The Ising ferromagnet in a field on the Union Jack lattice, from its Lee–Yang zeros

The infinite Union Jack lattice has sites A and B in each cell (r₁,r₂). The bonds are A–A(1,0), A–A(0,1), A–B, A–B(−1,0), A–B(0,−1), A–B(−1,−1) and their translates, where a bare letter means cell 0. Relative to all spins up, each bond of unlike spins has weight u = e^(−2βJ) = 3/4, and each down spin z = e^(−2βh) = 1/2. Bound p = lim (ln Z)/N per site.

Bounds, including that on the zeros' angle, are rounded outwards (lower ones down, upper ones up). Gaps come from the printed numbers.

By Lee and Yang all zeros lie at z = e^(iθ), so p is the mean of g(x) = ½ ln(1/4 + (1/2)x) over x = 2 − 2cos θ in [0, 4], and g's derivatives alternate in sign. The cluster expansion p = Σ bₖzᵏ gives cₖ = ⟨cos kθ⟩ = −k bₖ, and then ⟨x⟩ = 2 − 2c₁, ⟨x²⟩ = 6 − 8c₁ + 2c₂, and so on.

A cell has one site of coordination 4 and one site of coordination 8, six bonds, four triangles and seven four-rings. Expanding the density of down spins on Weitz's tree of self-avoiding walks gives, per cell of two sites:
2b₁ = u⁴ + u⁸, so c₁ ≈ −0.2083
2b₂ = −(1/2)u⁸ + 4u¹⁰ − 4u¹² + 2u¹⁴ − (5/2)u¹⁶, so c₂ ≈ −0.05907
2b₃ = (19/3)u¹² − 12u¹⁴ + 20u¹⁶ − 36u¹⁸ + 28u²⁰ − 16u²² + (31/3)u²⁴, so c₃ ≈ −0.08238
2b₄ = 6u¹⁴ − (33/4)u¹⁶ + 44u¹⁸ − 162u²⁰ + 250u²² − 313u²⁴ + 342u²⁶ − 225u²⁸ + 118u³⁰ − (209/4)u³², so c₄ ≈ −0.05571
2b₅ = 9u¹⁶ + 4u¹⁸ + (196/5)u²⁰ − 324u²² + 775u²⁴ − 1744u²⁶ + 3169u²⁸ − 3880u³⁰ + 3911u³² − 3264u³⁴ + 1882u³⁶ − 872u³⁸ + (1476/5)u⁴⁰, so c₅ ≈ −0.05310
2b₆ = 16u¹⁸ + 16u²⁰ + 44u²² − (2845/6)u²⁴ + 1130u²⁶ − 4408u²⁸ + (38482/3)u³⁰ − 24502u³² + 39244u³⁴ − (154840/3)u³⁶ + 52508u³⁸ − 44579u⁴⁰ + (93026/3)u⁴² − 15948u⁴⁴ + 6520u⁴⁶ − (10739/6)u⁴⁸, so c₆ ≈ −0.04022

For k = 0, 1, …, the moments mₖ = ⟨xᵏ⟩ begin 1, 158369/65536, then about 7.54793, 25.7037, 91.2237, 331.698. The means of (4 − x)xᵏ begin 103775/65536, then about 2.11814, 4.48805, 11.5911, 33.1969. These means, and the rules and series below, use the unrounded cₖ.

A Gauss, Radau or Lobatto rule replaces the spectrum by a few weighted nodes with the same moments up to order K, fixing none, one or both ends of x's range as nodes. The others are the roots of a polynomial that is orthogonal under the weight which vanishes at those ends. The rule integrates a Hermite interpolant of g, whose remainder has one sign, so rules with a node at 0 give lower bounds and the others upper bounds.
K = 1: Lobatto gives 0.3959 g(0) + 0.60413 g(4) ≈ −0.2744 + 0.2450, so p ≥ −0.030.
   Gauss gives g(2.417), so p ≤ 0.189.
K = 2: Radau gives 0.22634 g(0) + 0.77366 g(3.1235) ≈ −0.157 + 0.230, so p ≥ 0.073.
   Radau gives 0.59477 g(1.3377) + 0.4052 g(4) ≈ −0.0252 + 0.1643, so p ≤ 0.140.
K = 3: Lobatto gives 0.1460 g(0) + 0.5314 g(2.119) + 0.3226 g(4) ≈ −0.1012 + 0.0716 + 0.1308, so p ≥ 0.101.
   Gauss, from the roots of x² − 4.369x + 3.010, gives 0.4126 g(0.8571) + 0.5874 g(3.512) ≈ −0.0800 + 0.2045, so p ≤ 0.125.
K = 4: Radau, from the roots of x² − 5.14068x + 5.42012, gives 0.100644 g(0) + 0.401541 g(1.48106) + 0.497815 g(3.65962) ≈ −0.069761 − 0.001910 + 0.182269, so p ≥ 0.1105.
   Radau, from the roots of x² − 3.3768x + 1.6826, gives 0.3091 g(0.6076) + 0.4345 g(2.769) + 0.2564 g(4) ≈ −0.0913 + 0.1067 + 0.1040, so p ≤ 0.1194.

Gaps are relative to the last row's midpoint, p ≈ 0.116.
K | p ≥ | p ≤ | gap/p
5 | 0.1140 | 0.1176 | 3.1%
6 | 0.1153 | 0.1168 | 1.3%
7 | 0.11591 | 0.11651 | 0.52%
These rules and 7 exact moments took 1 s. Up to K = 1 the lower rules don't beat the trivial p ≥ 0. The cluster expansion begins with about 0.1041 + 0.007384 + 0.003432 + 0.0008704 ≈ 0.1158. Over a range of z, K = 7 gives:
z | p ≥ | p ≤
1/10 | 0.021150 | 0.021151
1/4 | 0.054404 | 0.054408
1/2 | 0.11591 | 0.11651
3/4 | 0.184 | 0.196
9/10 | 0.215 | 0.259

The magnetization is M = ⟨(3/4)/(1/4 + (1/2)x)⟩. That function's derivatives have the opposite signs, so the K = 7 rules swap sides and give 0.7265 ≤ M ≤ 0.7354. The lowest node of the upper rule for p, x = 0.3116, proves that zeros come within 0.566 radians of z = 1.